Casimir bounds for Ni₈ as a doubly bridged double cubane

All 8 sites are Ni²⁺ (s = 1). H = Σ J Sᵢ·Sⱼ over 14 bonds (model values, cm⁻¹):
J = 20 on 1–2, 1–3, 1–4, 2–3, 2–4, 3–4, 5–6, 5–7, 5–8, 6–7, 6–8, 7–8
J = 8 on 3–6, 4–5
Bound E₀, the lowest of its 6561 energies, by splitting H into solvable pieces.

Bounds are rounded outwards (lower ones down, upper ones up). Gaps, the slack and its shares come from the printed numbers.

If H is a sum of pieces, E₀ is at least the sum of their lowest eigenvalues. S(A) sums the spins on the sites A, so S(A)² = Σ s(s+1) + 2Σ Sᵢ·Sⱼ. Two such spins of sizes a and b, coupled to c (written a ⊗ b → c), have S(A)·S(B) = [c(c+1) − a(a+1) − b(b+1)]/2. Images are under the 16 symmetries generated by (7 8), (3 4)(5 6), (1 2) and (1 7)(2 8)(3 5)(4 6).

Minimizing each bond, E₀ ≥ −12×20×1×(1 + 1) − 2×8×1×(1 + 1) = −512. That would need S₃·S(1,2,4,6) = −4×2 = −8, below its minimum −5.

A star is a site with some of its neighbours. A linear program shares the couplings among stars:
  4 S₃·S(1,2,4,6) ≥ −4×1×(4 + 1) = −20; likewise S₄·S(1,2,3,5), S₅·S(4,6,7,8) and S₆·S(3,5,7,8)
  10 S₁·S(2,3,4) ≥ −10×1×(3 + 1) = −40; likewise S₂·S(1,3,4), S₇·S(5,6,8) and S₈·S(5,6,7)
  6 S₃·S(1,2,4) ≥ −6×1×(3 + 1) = −24; likewise S₄·S(1,2,3), S₅·S(6,7,8) and S₆·S(5,7,8)
Pairs in several pieces get their full J: 2×10 = 20 on 1–2; 10 + 6 + 4 = 20 on 1–3; 2×6 + 2×4 = 20 on 3–4; 2×4 = 8 on 3–6 (and pairs equivalent by symmetry). So E₀ ≥ −4×20 − 4×40 − 4×24 = −336. No weights do better: ⟨Sᵢ·Sⱼ⟩ = −2 on 1–2, 3–4, 5–6, 7–8; −1 on 1–3, 1–4, 2–3, 2–4, 3–6, 4–5, 5–7, 5–8, 6–7, 6–8 obeys all such inequalities at this energy. But it makes S(1,2,3,4)² = 8 + 2×(−2×2 − 4×1) = −8, below its minimum 0.

Adding triangles and tetrahedra:
  10 S(1,2,3,4)² ≥ 0; likewise S(5,6,7,8)²
  8 S₃·S₆ ≥ −8×1×(1 + 1) = −16; likewise S₄·S₅
Subtract the squares' s(s+1) terms, 80×2 = 160. So E₀ ≥ −2×16 − 160 = −192. Bicliques such as S(1,2)·S(3,4) gain nothing.

S(A)², S(B)² and S(A)·S(B) commute, so mixed pieces are solvable too, bonded or not:
  4 S₃·S(1,2,4,6) + S(1,2,4,6)² is least at 1 ⊗ 2 → 1: 4×(−3) + 6 = −6 [4 images]
  6 S(1,2,3,4)² ≥ 0; likewise S(5,6,7,8)²
  −2 S₃·S(5,7,8) + S(5,7,8)² is least at 1 ⊗ 1 → 2: −2×1 + 2 = 0 [4 images]
Pairs in several pieces get their full J: 12 + 4×2 = 20 on 1–2; 12 + 4 + 2×2 = 20 on 1–3; 2 − 2 = 0 on 1–5; 12 + 2×4 = 20 on 3–4; 2×2 − 2×2 = 0 on 3–5; 2×4 = 8 on 3–6 (and pairs equivalent by symmetry). Subtract the squares' s(s+1) terms, 76×2 = 152. So E₀ ≥ −4×6 − 152 = −176.

Any state's mean energy bounds E₀ from above. A collinear state with 2, 3, 5, 7 down frustrates 1–4, 2–3, 5–7, 6–8 and gives −8×20 − 2×8 + 4×20 = −96. In a coupled state Sᵢ acts as gᵢS(A) (projection theorem), with g = 1 at first. Joining A to B adds the energy K times the product S(A)·S(B), where K = Σ J gᵢgⱼ over the bonds between them:
  Align S(3,5) to 2: g = 1/2.
  Align S(4,6) to 2: g = 1/2.
  S₁ with S₂, 1 ⊗ 1 → 0: product (0 − 2 − 2)/2 = −2, K = 20, energy −40.
  S₇ with S₈, 1 ⊗ 1 → 0: product (0 − 2 − 2)/2 = −2, K = 20, energy −40.
  S(3,5) with S(4,6), 2 ⊗ 2 → 0: product (0 − 6 − 6)/2 = −6, K = 2×20×(1/2)×(1/2) + 2×8×(1/2)×(1/2) = 14, energy −84.
So E₀ ≤ −2×40 − 84 = −164, with S = 0.

method | certified E₀ | relative gap to −168.61
14 bonds | ≥ −512.00 | 204%
+ 60 stars | ≥ −336.00 | 99.3%
+ 10 triangles and tetrahedra | ≥ −192.00 | 14%
+ 7 bicliques | ≥ −192.00 | 14%
10 pieces as above | ≥ −176.00 | 4.4%
SDP, ⟨O†O⟩ ≥ 0 for O linear in the spins (7 moments, <0.1 s) | ≥ −192.01 | 14%
SDP, O quadratic (67 moments, 0.1 s) | ≥ −169.07 | 0.27%
collinear | ≤ −96.00 | 43%
coupled | ≤ −164.00 | 2.7%
diagonalization (blocks ≤ 280, <0.1 s) | −168.62 to −168.61 | 0

Uncertified ⟨Sᵢ·Sⱼ⟩, averaged over images, in the ground state (coupled state in brackets): −2.000 (−2.000) on 1–2, 0.000 (0.000) on 1–3, −1.816 (−1.500) on 3–4, −0.998 (−1.500) on 3–6. The last split's slack, −168.61 + 176 = 7.39, divides among its pieces by how far their means in that state (from unrounded correlations) exceed their minima:
piece | mean | minimum | share with images
6 S(1,2,3,4)² | 2.2 | 0 | 60%
4 S₃·S(1,2,4,6) + S(1,2,4,6)² | −5.63 | −6 | 20%
−2 S₃·S(5,7,8) + S(5,7,8)² | 0.37 | 0 | 20%

Diagonalization finds S = 0 for the ground state. It puts other total spins, led by 1, above −153.41, so at least 15.2 cm⁻¹ higher.